Certified bond orders and spin densities of a seven-site cluster with 10 bonds in the extended Hubbard model

The seven sites have one orbital each, and the 10 bonds are 1–2–3–4–5–6, 1–4, 1–6, 2–5, 3–7 and 5–7. The Hamiltonian is H = −t Σ hᵢⱼ + U Σ nᵢ↑nᵢ↓ + V Σ (nᵢ − 1)(nⱼ − 1), where hᵢⱼ = Σσ (c†ᵢσ cⱼσ + h.c.) hops along a bond. Here t = 1, U = 6 and V = 3 on the bonds, so energies are in units of t.

Consider the lowest state of this finite lattice model with seven electrons and total spin S = Sᶻ = 1/2, or the equal mixture if there are several. We bound its expectation values of 12 local operators X, such as h₅₆, Sᶻ₆, n₆↑n₆↓ and S₅·S₆. A bond's order is ⟨hᵢⱼ⟩/2.

Bounds are rounded outwards (lower ones down, upper ones up, after a tiny safety margin that can shift even round values). Ratios and percentages come from the printed numbers.

The one-electron levels are ±2.962, ±1, ±0.477 and 0, so seven free electrons leave an open shell, with one in the orbital at 0. Site by site, the frontier orbital is (0, 0.71, 0, −0.71, 0, 0, 0) at 0. A Lanczos vector of spin 1/2 over 1225 determinants shows that the lowest doublet has ⟨H⟩ ≤ −8.3420, against −8.2659 for the best determinant found, a correlation energy of 0.0761. So that doublet's ⟨X⟩ lies between the least and greatest values over all moments that obey its ceiling on ⟨H⟩, make ⟨A†B⟩ a positive semidefinite matrix, and have ⟨A†Z⟩ = 0 for Z = Σnᵢ − 7 and the total Sᶻ − 1/2 and S⁺. They are also invariant under particle–hole conjugation and the four permutations of the sites that preserve H. A and B run over 1, cᵢσ, nᵢ, nᵢ↑nᵢ↓, cᵢ↑cᵢ↓ and the spins Sᵢ and the families below, together with adjoints, spin-rotated images and i ↔ j.

level | added | moments | ⟨H⟩ ≥ | room under the ceiling | room/correlation energy | seconds for all X
1 | nᵢ↓cᵢ↑ on the 7 sites | 112 | −13.7058 | 5.3638 | 7048% | 1.2
2 | c†c and cc on all 21 pairs (the D, Q and G conditions); Sᶻᵢcⱼ↑ + S⁻ᵢcⱼ↓ on the 10 bonds | 479 | −9.5548 | 1.2128 | 1594% | 10
3 | nᵢcⱼ↑ on the 10 bonds; c†ⱼ↓cᵢ↑cᵢ↓ on the 10 bonds; Sᶻᵢcₖ↑ + S⁻ᵢcₖ↓ on the 9 pairs i, k two bonds apart | 1065 | −9.0084 | 0.6664 | 876% | 39
4 | stationarity conditions, ⟨[H, A†B]⟩ = 0, true of any eigenstate, for A and B of the form cᵢ↑ or nᵢ↓cᵢ↑ | 1074 | −8.9684 | 0.6264 | 823% | 39

Each end of each interval on ⟨X⟩ has its own verified certificate.

X | free electrons | level 1 | level 2 | level 3 | level 4 | symmetry-averaged trial state
h₁₂ | 0.993 | [−0.80, 1.01] | [−0.06, 0.85] | [0.145, 0.794] | [0.215, 0.746] | 0.470
h₁₆ | 0.880 | [−1.55, 2.01] | [−0.33, 1.18] | [−0.114, 1.014] | [−0.001, 0.968] | 0.356
h₂₅ | 0.170 | [−1.28, 1.42] | [−0.36, 0.97] | [−0.139, 0.876] | [0.044, 0.715] | 0.338
h₅₆ | 1.404 | [−1.37, 1.42] | [−0.35, 1.04] | [−0.102, 0.965] | [−0.018, 0.902] | 0.505
h₅₆ − h₂₅ | 1.234 | [−2.01, 2.01] | [−1.01, 1.07] | [−0.779, 0.911] | [−0.621, 0.744] | 0.167
Sᶻ₁ | 0.000 | [−0.24, 0.34] | [−0.13, 0.17] | [−0.091, 0.134] | [−0.074, 0.115] | 0.006
Sᶻ₅ | 0.000 | [−0.25, 0.49] | [−0.16, 0.20] | [−0.095, 0.153] | [−0.084, 0.128] | −0.008
Sᶻ₆ | 0.000 | [−0.25, 0.36] | [−0.05, 0.33] | [0.017, 0.304] | [0.032, 0.293] | 0.249
n₂↑n₂↓ | 0.188 | [0.01, 0.51] | [0.16, 0.50] | [0.218, 0.489] | [0.239, 0.481] | 0.460
n₆↑n₆↓ | 0.250 | [0.00, 0.50] | [0.05, 0.33] | [0.078, 0.300] | [0.088, 0.295] | 0.228
S₂·S₅ | −0.003 | [−0.69, 0.68] | [−0.21, 0.10] | [−0.159, 0.070] | [−0.146, 0.065] | −0.010
S₅·S₆ | −0.185 | [−0.72, 0.69] | [−0.30, 0.12] | [−0.231, 0.074] | [−0.215, 0.067] | −0.031

No level proves that ⟨h₅₆⟩ > ⟨h₂₅⟩, that the interaction lowers ⟨n₆↑n₆↓⟩, that the interaction raises ⟨S₅·S₆⟩ or that the spin density on site 5 is negative, as in the trial state. Subtracting level 4's intervals of h₅₆ and h₂₅ would give [−0.733, 0.858], 1.17 times as wide as bounding the difference itself. Stationarity narrows the intervals by 7% for n₆↑n₆↓ up to 34% for h₂₅.

A worse trial state raises the ceiling. At level 3 the interval for h₂₅ then grows like this:

ceiling raised by | room | interval | width/√room
0 | 0.6664 | [−0.139, 0.876] | 1.2
0.7 | 1.3664 | [−0.386, 1.031] | 1.2
2 | 2.6664 | [−0.684, 1.205] | 1.2
10 | 10.6664 | [−1.393, 1.415] | 0.86

From the first row to the third, the width goes as the room to the power 0.45, near the ½ expected if the least energy at fixed ⟨X⟩ is quadratic in ⟨X⟩.